A Landau-level droplet of seven bosons at L = 35 with Gaussian repulsion: bounds from smaller clusters

Seven bosons in the plane are restricted to one Landau level, with orbitals of angular momentum 0, 1, 2, … and total angular momentum L = 35, which leaves 3,539 states. A pair of relative angular momentum m (even) has the energy V_m = (9/10)^m, as for a Gaussian potential in the lowest level. Bound the least interaction energy E.

Bounds are rounded outwards (lower ones down, upper ones up), the certificate's constant down, and the first term of each S(x) up. Gaps come from the printed numbers.

The energy is Σ V_m n_m, where n_m ≥ 0 is the mean number of pairs with that m, so conditions on the n_m bound it from below. The m of the 21 pairs sum to 7/2 times the part of L that isn't in the centre of mass, so Σ m n_m ≤ 7·35/2 = 122.5, a mean m ≤ 35/6. The optimum, on the convex hull of V_m, is n₄ = 1.75 and n₆ = 19.25, with V₄ = 0.6561 and V₆ ≈ 0.5314, so E ≥ 1.75·0.6561 + 19.25·0.5314 → 11.37.

The guiding-centre structure factor at wave number √x is a mean square. Averaged over directions, that says S(x) = 3.5 exp(x/2) + Σ n_m L_m(x) ≥ 0, with Laguerre's L_m. With the first term rounded up, that optimum has S(0.6) ≈ 4.73 + 1.75·(−0.459) + 19.25·(−0.543) ≈ −6.5. Imposing it at 19 points up to x = 5 gives 12.00, at n₀ ≈ 4.01, n₆ ≈ 6.72 and n₈ ≈ 10.27 (rounded afterwards). The rounded certificate is V_m ≥ 0.891 − 0.0508 m + 0.109 L_m(0.5) for m = 0, 2, …, 34, so E ≥ 21·0.891 − 0.0508·122.5 − 0.109·4.5 ≥ 11.99. The unrounded certificate, which isn't printed, proves the stronger 12.00.

Clusters give another bound. Let e_k(M) be the least energy of k particles with angular momentum M. Any k of the seven have the same energy per pair as the whole, and a mean internal M ≤ 35(k − 1)/6, so the lower convex hull of e_k over all M ≤ 35 bounds that energy. Only M near the mean are listed, but the hull also takes in the others, bounded by diagonalization or by the hull for k − 1.
k = 3, mean M ≤ 35/3: for M = 7 to 16, e₃ ≥ 2.1562, 2.0283, 1.8906, 1.8745, 1.7533, 1.6209, 1.6209, 1.5152, 1.3897, 1.3897. The hull rests on M = 9 and 12, so E ≥ (21/3)·[(1/9)·1.8906 + (8/9)·1.6209] ≥ 11.55.
k = 4, mean M ≤ 35/2: for M = 13 to 22, e₄ ≥ 3.9438, 3.8177, 3.6907, 3.5473, 3.4957, 3.3779, 3.2611, 3.1273, 3.1047, 2.9939. The hull rests on M = 16 and 20, so E ≥ (21/6)·[(5/8)·3.5473 + (3/8)·3.1273] ≥ 11.86.
k = 5, mean M ≤ 70/3: for M = 19 to 28, e₅ ≥ 6.3434, 6.1737, 6.0703, 5.9339, 5.792, 5.6745, 5.5186, 5.4411, 5.3232, 5.1959. The hull rests on M = 20 and 25, so E ≥ (21/10)·[(1/3)·6.1737 + (2/3)·5.5186] ≥ 12.04.

From above, the best single configuration, in the orbitals 5⁷ (exponents are occupations), has n₀, n₂, …, n₁₄ ≈ 5.17, 2.87, 2.46, 2.46, 2.87, 5.17, 0, 0 and, from all its unrounded n_m, E ≤ 13.46. Diagonalization gives 2.68, 2.75, 3.19, 3.60, 4.01, 3.57, 1.02, 0.17 and E ≤ 12.22.
bound | largest matrix | E ≥ | gap/12.22 | time
pairs | 1 | 11.37 | 7.0% | –
pairs and S(x) | 1 | 12.00 | 1.8% | 8 ms
k = 3 | 30 | 11.55 | 5.5% | 20 ms
k = 4 | 270 | 11.86 | 2.9% | 80 ms
k = 5 | 1115 | 12.04 | 1.5% | 2 s

For L = 32 to 37, the best of these methods, rerun at each L (reaching k = 6, 5, 5, 5, 5 and 5, with clusters capped at 1,600 states), put E in [12.69, 12.76], [12.41, 12.59], [12.23, 12.44], [12.04, 12.22], [11.86, 12.08], [11.68, 11.93]. So it falls strictly on reaching L = 33 and 35, where the lowest state can't be a centre-of-mass excitation.